Delsarte–Yudin and Cohn–Woo three-point bounds for 72 particles on the sphere S⁶ with the Riesz repulsion 1/r⁵

N = 72 classical particles lie on the unit sphere in ℝ⁷, and r is the chord between two. The energy E sums 1/r⁵ over all 2556 pairs, and E₀ is its minimum.

Bounds are rounded outwards (lower ones down, upper ones up). The percentages that pairs and triples leave or close come from the printed bounds.

With t = x·y = 1 − r²/2, a pair has f(t) = 1/(2 − 2t)^(5/2). The zonal polynomials of S⁶ are P₁ = t, P₂ = (7t² − 1)/6, P₃ = (3t³ − t)/2, P₄ = (33t⁴ − 18t² + 1)/16, P₅ = (143t⁵ − 110t³ + 15t)/48, P₆ = (143t⁶ − 143t⁴ + 33t² − 1)/32, … By the addition theorem, each structure factor S_k = 1 + (1/36) Σ_pairs P_k(t) is a sum of squares. For h = Σ c_k P_k,
E = 2592 c₀ − 36 h(1) + Σ_pairs (f − h) + 36 Σ_(k≥1) c_k S_k,
so E₀ ≥ 2592 c₀ − 36 h(1) if h ≤ f and c₁, c₂, … ≥ 0.

Where should h touch f? The uniform moments are ⟨t^j⟩ = 0, 1/7, 0, 1/21, 0, 5/231, … If S₁ to S_m vanished, a particle's 71 partners would have Σ t^j = 72⟨t^j⟩ − 1 = −1, 65/7, −1, 17/7, −1, 43/77, … up to j = m. Rule m, the Gauss or Radau quadrature for these sums, puts w partners at each root t of a polynomial. As f's derivatives are nonnegative, its Hermite interpolant there is an h ≤ f. Each has c_k ≥ 0, and proves E₀ ≥ 36 Σ w f. The last column is the rule's own 1 + Σ w P_(m+1)(t), which no real configuration can make negative. All entries are calculated from the unrounded t and w.
m | polynomial | t (w) | f(t) | lower bound | S_(m+1)
1 | 71t + 1 | −0.014 (71) | 0.1707 | 436 | −11
2 | (t + 1)(245t − 29) | −1 (8.41), 0.118 (62.59) | 0.03125, 0.2422 | 555 | −11
3 | 224t² + 21t − 29 | −0.410 (32.29), 0.316 (38.71) | 0.07492, 0.4568 | 723.6 | −2.3
4 | (t + 1)(261t² − 16t − 29) | −1 (1.53), −0.304 (37.11), 0.365 (32.35) | 0.03125, 0.09102, 0.5510 | 765.0 | −1.3
5 | 111t³ + 63t² − 23t − 7 | −0.733 (5.84), −0.222 (36.04), 0.387 (29.12) | 0.04472, 0.1071, 0.6019 | 779.3 | 2.0
At m = 6, the rule has a root outside (−1, 1). Rule 5 has S₇ = 2.6, S₈ = −0.0023, S₉ = 0.15, S₁₀ = 1.5, S₁₁ = 1.2. Imposing S_k ≥ 0 up to k = 20 gives 779.3.

For an explicit h of degree 5, round the nodes to −0.7, −0.7, −0.2, −0.2, 0.4, 0.4 (doubled where h is tangent). Calculated unrounded and shown to 5 decimals, f's divided differences are
order 0: 0.04691, 0.04691, 0.11207, 0.11207, 0.63394, 0.63394
order 1: 0.06899, 0.1303, 0.23347, 0.86979, 2.64141
order 2: 0.12262, 0.20633, 1.06053, 2.9527
order 3: 0.16742, 0.77654, 3.15362
order 4: 0.55375, 2.16098
order 5: 1.46112
h = 0.04691 + 0.06899(t + 0.7) + 0.12262(t + 0.7)² + 0.16742(t + 0.7)²(t + 0.2) + 0.55375(t + 0.7)²(t + 0.2)² + 1.46112(t + 0.7)²(t + 0.2)²(t − 0.4)
= 0.1711 + 0.39048t + 0.72523t² + 1.70478t³ + 2.59932t⁴ + 1.46112t⁵
= 0.39848 + 1.18012 P₁ + 1.83689 P₂ + 1.88581 P₃ + 1.26027 P₄ + 0.49045 P₅.
Here f − h = (t + 0.7)²(t + 0.2)²(t − 0.4)² f⁽⁶⁾(ξ)/720 ≥ 0, h(1) = 7.052 and E₀ ≥ 778.

Could real particles follow rule 5? Call its shells A, B, C. The polynomials ℓ_a = Σ ℓ_ak P_k that are 1 on shell a and 0 on the others are 0.0993 − 0.2889 P₁ + 1.4979 P₂, 0.4531 − 1.1096 P₁ − 2.7531 P₂, 0.4476 + 1.3985 P₁ + 1.2552 P₂. Sums of their products would be uniform averages, so a pair in shell c, at t, would carry 72 Σ ℓ_ak ℓ_bk P_k(t)/n_k − ℓ_a(1)δ_bc − ℓ_b(1)δ_ac triangles with the other sides a and b, where n_k = 1, 7, 27 counts harmonics. The table uses the unrounded t and ℓ, and takes each triangle on one of its sides.
ab on c | Gram determinant | count
AA on A | −1.399 | 0.216
AB on A | −0.362 | −0.826
AC on A | 0.192 | 5.45
BB on A | 0.292 | 14.8
BC on A | 0.39 | 22.062
CC on A | −0.057 | 1.613
BB on B | 0.83 | 16.585
BC on B | 0.789 | 16.052
CC on B | 0.584 | 9.497
CC on C | 0.666 | 16.05
The count is negative for AB on A. The count is positive, although a negative determinant forbids the triangle, for AA on A and CC on A.

For three distinct particles x, y, z let u = x·y, v = x·z, p = y·z − uv and q = (1 − u²)(1 − v²). The zonal polynomials of the azimuths about x become Q₀ = 1, Q₁ = p, Q₂ = (6p² − q)/5, Q₃ = (8p³ − 3pq)/5, Q₄ = (80p⁴ − 48p²q + 3q²)/35, Q₅ = (24p⁵ − 20p³q + 3pq²)/7, … Averaged over triples, M_k[i, j] = 70⟨u^i v^j Q_k⟩ + ⟨u^(i+j) (1 − u²)^k⟩ is positive semidefinite, by the same addition theorem, and the Gram determinant requires q ≥ p². A semidefinite program adds this up to total degree D, and interval arithmetic verifies its bound.
D | moments | nearest shells t (w) with w > 0.06, uncertified | lower bound | seconds
10 | 66 | …, −0.77 (3.1), −0.53 (5.7), −0.2 (33.2), 0.39 (28.7), 0.6 (0.1) | 781.3 | 0.7
12 | 101 | …, −0.56 (8), −0.2 (31.8), 0.09 (1.8), 0.39 (27.8), 0.6 (0.1) | 783.12 | 1.8
14 | 146 | …, −0.59 (4.9), −0.41 (8.5), −0.16 (27.5), 0.22 (2.2), 0.4 (26.4) | 784.06 | 8.0
16 | 203 | …, −0.46 (7), −0.24 (16.5), −0.1 (15.5), 0.36 (8.4), 0.41 (19.2) | 785.23 | 40

The best of 1000 numerical descents has, numerically, 6 kinds of site (35 + 21 + 7 + 7 + 1 + 1), with t from −1 to 0.474. Its verified energy gives 785.23 ≤ E₀ ≤ 791.45. Pairs alone leave 1.5% of the upper bound. Triples close 16.5% of that at D = 10, 31.4% at D = 12, 39.2% at D = 14 and 48.8% at D = 16, leaving 0.79%.

At D = 12 the gain over pairs (uncertified) falls to 71% without M₀, 38% without M₁, 55% without M₂ and 78% without M₃. It stays above 95% without any one of q ≥ p², M₄ and M₅. These tests don't cover the other constraints. At D = 16, S₁ to S₉ are 0, 0.0012, 0, 0.0021, 0.15, 2.1, 1.9, 0.69, 0.24 in the relaxed optimum (where 0 means under 10⁻⁴) and 0.00035, 0.0080, 0.020, 0.053, 0.19, 1.9, 1.9, 0.77, 0.17 in the trial. On the trial, the certificate's slack comes from M₃ (24%), penalized triangles (20%), M₁ (17%), M₄ (16%), M₂ (14%), M₀ (6%) and smaller terms (3%). No pair's slack can exceed the gap, so interval bounds on it show that a ground state has every r ≥ 0.51.